The best shape of cluster for the t–J model on the diamond lattice at n = 2/3

Spin-½ electrons move on an infinite three-dimensional lattice with sites A and B in each cell, and the operators c are projected so that no site is doubly occupied. Each cell's bonds, with the far end's cell offset in brackets, are A–B, B–A(1,0,0), B–A(0,1,0), B–A(0,0,1). Each site has four bonds.

  H = Σ_bonds [−t T_ij + J(S_i·S_j − (1/4) n_i n_j)],

with T_ij = Σ_σ (c†_iσ c_jσ + h.c.), n_i = n_i↑ + n_i↓ and S_i the spin at i. Here t = 1 and J = 1.5. There are n = 2/3 electrons per site, or 4/3 per cell, and e is the ground-state energy per site.

Which of these clusters of five sites gives the highest lower bound on e? Sites are named by position, so B100 is site B of cell (1,0,0).
  (a) A010 B010 A011 B100 A110
  (b) A001 B001 A010 B010 A011
  (c) A000 B000 A001 A010 A100

Bounds are rounded outwards (lower ones down, upper ones up), and a tiny safety margin can shift even round values. Gaps come from the printed numbers.

Averaging a ground state over the lattice's symmetries keeps its energy and gives equivalent terms equal means. All sites are equivalent. So if a cluster operator h has the same total coefficient, for each type of term, as one cell of H − μ Σ n_i, then 2e − (4/3)μ = ⟨h⟩, which is at least the lowest level λ of h over all sectors of particle number and Sᶻ. Each bound has its own best μ, and a cluster's means refer to a mixture of the lowest states of h with the right density. A cell has four bonds, so with the sites numbered as listed, equal weights are:
cluster | bonds | shape | weight of a bond | of a site
(a) | 12 23 25 45 | tree | 1 | 2/5
(b) | 12 25 34 45 | path | 1 | 2/5
(c) | 12 23 24 25 | star | 1 | 2/5

Upper bounds come from trial states. Uncorrelated sites, filled at random, have energy −1/3. A Fermi sea with one fixed spin direction on each site in a doubled cell (a net spin of 0.08 per site, densities that differ by up to 0.69 on equivalent sites) gives e ≤ −1.0202. Separate rods holding 3/4 of the bonds, in matrix-product states of bond dimension 120, give e ≤ −1.2295. A gap is the distance from a lower bound to −1.2295, relative to the energy −1/3 + 1.2295 ≈ 0.8962 gained over the uncorrelated sites.

Each bound is at its best μ. N lists the particle numbers in one optimal mixture, with uncertified probabilities.
cluster | equal weights | optimized weights | gap | N | seconds
(a) | −1.9941 | −1.8856 | 73% | 3 (0.67), 4 (0.33) | 0.1
(b) | −2.0655 | −2.0230 | 89% | 3 (0.67), 4 (0.33) | 0.1
(c) | −1.7533 | −1.6945 | 52% | 2 (0.225), 3 (0.325), 4 (0.341), 5 (0.109) | <0.1

Cluster (c) is best either way. Reweighting helps (a) most, by 0.1085.

The weights of (b), at μ = −1.32, round to
  h = −1.38(T_12 + T_34)/2 − 2.62(T_25 + T_45)/2 + 1.99(S_1·S_2 + S_3·S_4)/2 + 4.01(S_2·S_5 + S_4·S_5)/2 − 0.63(n_1 n_2 + n_3 n_4)/2 − 0.87(n_2 n_5 + n_4 n_5)/2 + 0.52(n_1 + n_3)/2 + 1.32(n_2 + n_4)/2 + 0.8 n_5.
With 0, 1, 2, … electrons the lowest levels are about 0.00, −1.29, −2.15, −2.286, −2.285, −1.66. The proved minimum gives e ≥ [−2.2863 − 1.32 × 4/3]/2 ≥ −2.0232. A separate certificate, not shown, has less rounded coefficients, and its own minimum over all particle numbers gives −2.0230.

The weights of (a), at μ = −0.8, round to
  h = −2(T_12 + T_23)/2 − 1.51 T_25 − 0.49 T_45 + 2.85(S_1·S_2 + S_2·S_3)/2 + 2.28 S_2·S_5 + 0.87 S_4·S_5 − 0.89(n_1 n_2 + n_2 n_3)/2 − 0.35 n_2 n_5 − 0.26 n_4 n_5 + 0.04(n_1 + n_3)/2 + 0.81 n_2 + 0.33 n_4 + 0.42 n_5.
The levels are about 0.00, −1.61, −2.685, −2.705, −2.705, −2.48. The proved minimum gives e ≥ [−2.7054 − 0.8 × 4/3]/2 ≥ −1.8861. A separate certificate with less rounded coefficients gives −1.8856.

For (c), at μ = −0.54, h is the sum over rows of the coefficient times the average of the operators.
operators | equal share | mean at equal shares (uncertified) | optimized coefficient, rounded
n_i, total 1.08:
  n_1, n_3, n_4, n_5 | 4/5 | 0.63 | 0
  n_2 | 1/5 | 0.80 | 1.08
The terms that leave no choice add −4(T_12 + T_23 + T_24 + T_25)/4 + 6(S_1·S_2 + S_2·S_3 + S_2·S_4 + S_2·S_5)/4 − 1.5(n_1 n_2 + n_2 n_3 + n_2 n_4 + n_2 n_5)/4.
The levels are about 0.00, −1.53, −2.668, −2.669, −2.669, −2.670. The proved minimum gives e ≥ [−2.6701 − 0.54 × 4/3]/2 ≥ −1.6951. A separate certificate with less rounded coefficients gives −1.6945. Equal weights let ⟨n_2⟩ exceed ⟨n_1⟩ by 0.17, and the optimum brings both to about 0.67.

The gap 0.4650 of (c) splits among the terms of H by the difference of their uncertified means:
term | coefficient per site | mean in the bound | in the best trial state | part of the gap
T_ij | −2 | 0.4445 | 0.2940 | 0.301
S_i·S_j | 3 | −0.1644 | −0.1094 | 0.165
n_i n_j | −0.75 | 0.4167 | 0.4180 | −0.001

Two shapes can share H, each adding its own λ. Pairing (c) with (a) or (b) gains nothing at this precision.

Result: −1.6945 ≤ e ≤ −1.2295, a gap of 52%. The lower bound comes from the separate certificate for cluster (c). The best mean-field energy found, −1.0202, is too high by 0.2093 to 0.6743.

With J set to zero, the optimized bounds become (a) −1.1197, (b) −1.1548 and (c) −1.0172, so the lead is unchanged.